Extinction rate of a population with double branching, coalescence and pair reproduction

Each site of an infinite chain is empty (0) or holds a particle (1). Strings of adjacent sites change as follows:
1 → 0 at rate 1
010 → 111 at rate 0.75
11 → 10 and 11 → 01 at rate 0.5 each
110 → 111 and 011 → 111 at rate 0.5 each
Bound the gap α above the empty state: the supremum of the rates at which the mean particle number decays exponentially from every finite start.

Bounds are rounded outwards (lower ones down, upper ones up). The percentage width comes from the printed bounds.

Let [w] count the occurrences of a pattern w, with * for any site, and let a prime denote the expected rate of change. Empty sites can be eliminated, as in [10] = [1] − [11]. Then
[1]′ = 0.5[1] − 3[11] + 0.5[111]
[11]′ = 1.5[1] − 5[11] + 1.5[1*1] − 2[111] − 0.25[1*11] − 0.25[11*1] + 0.5[1111]
[1*1]′ = 0.75[1] − 0.5[11] − 2[1*1] − 1.25[111] + 1.5[1**1] − 1.25[1*11] − 1.25[11*1] − 0.25[1**11] + 0.25[1*111] − 0.25[11**1] + 0.25[111*1]
[111]′ = 0.75[1] − 0.5[11] + 1.5[1*1] − 6.75[111] + 0.5[1*11] + 0.5[11*1] − 2[1111] − 0.5[11*11] + 0.5[11111]

Lower bounds. These equations need not close. It is enough to find a combination F, at least a multiple of the particle number, with F′ ≤ −γF in every finite configuration; then α ≥ γ.
- F = [1] has F′ = 0.5[1] − 3[11] + 0.5[111]. On the configurations 1, 11, 101, 111, 1001, 1011, 1101, 1111, −F′/F is −0.50, 1.00, −0.50, 1.33, −0.50, 0.50, 0.50, 1.50. In general −F′ + 0.5F = 2.5[11] + 0.5[011] ≥ 0, which does not show decay.
- F = 15[1] − 7[11] = 8[1] + 7[01] has F′ = −3[1] − 10[11] − 10.5[1*1] + 21.5[111] + 1.75[1*11] + 1.75[11*1] − 3.5[1111]. On the configurations 1, 11, 101, 111, 1001, 1011, 1101, 1111, −F′/F is 0.20, 0.70, 0.55, 0.58, 0.20, 0.73, 0.73, 0.51. In general −F′ − 0.2F = 0.4[11] + 9.25[011] + 8.75[101] + 1.75[0011] + 1.75[0101] ≥ 0, so α ≥ 0.2.
- F = 30[1] − 20[11] − 3[1*1] + 7[111] = 14[1] + 9[01] + 3[001] + 4[010] has F′ = −12[1] + 8[11] − 13.5[1*1] + 11.5[111] − 4.5[1**1] + 12.25[1*11] + 12.25[11*1] − 24[1111] + 0.75[1**11] − 0.75[1*111] + 0.75[11**1] − 3.5[11*11] − 0.75[111*1] + 3.5[11111]. On the configurations 1, 11, 101, 111, 1001, 1011, 1101, 1111, −F′/F is 0.40, 0.40, 0.66, 0.41, 0.48, 0.50, 0.50, 0.47. In general −F′ − 0.4F = 1.2[101] + 0.4[111] + 5.75[0101] + 3[1001] + 5.75[1010] + 4[1111] + 0.75[01001] + 2[01010] + 0.75[10010] ≥ 0, so α ≥ 0.4.

Upper bounds. Ending the process once its particles span more than 3 sites only speeds the decay. The shapes 1, 11, 101, 111 then have the generator G = [[−1.75,0,0,0.75], [3,−4,0,1], [2,0,−3.5,0], [0,3,2,−6]]. The vector f = (12, 16, 9, 13) has −Gf = (11.25, 15, 7.5, 12) ≤ 0.938f, so α ≤ 0.938. Widths 2, 4, 6, 9, 12 with f optimized give 1.75, 0.666, 0.519, 0.4750, 0.4682 (the last in 4 s).

An F with F′ ≥ −γF likewise gives α ≤ γ. Linear programs over the patterns up to each length, verified in integers, give:
length | α ≥ | α ≤ | seconds
1 | fails (≈ −0.50) | 2.00 | 0.2
2 | 0.208 | 1.00 | 0.2
3 | 0.407 | 0.656 | 0.2
4 | 0.456 | 0.542 | 0.2
5 | 0.4653 | 0.501 | 0.3
6 | 0.4665 | 0.484 | 0.7
8 | 0.4668 | 0.4715 | 9.8

So 0.4668 ≤ α ≤ 0.4682, a width of 0.30% of the upper bound. Of the lengths tried, 2 is the first to prove exponential extinction.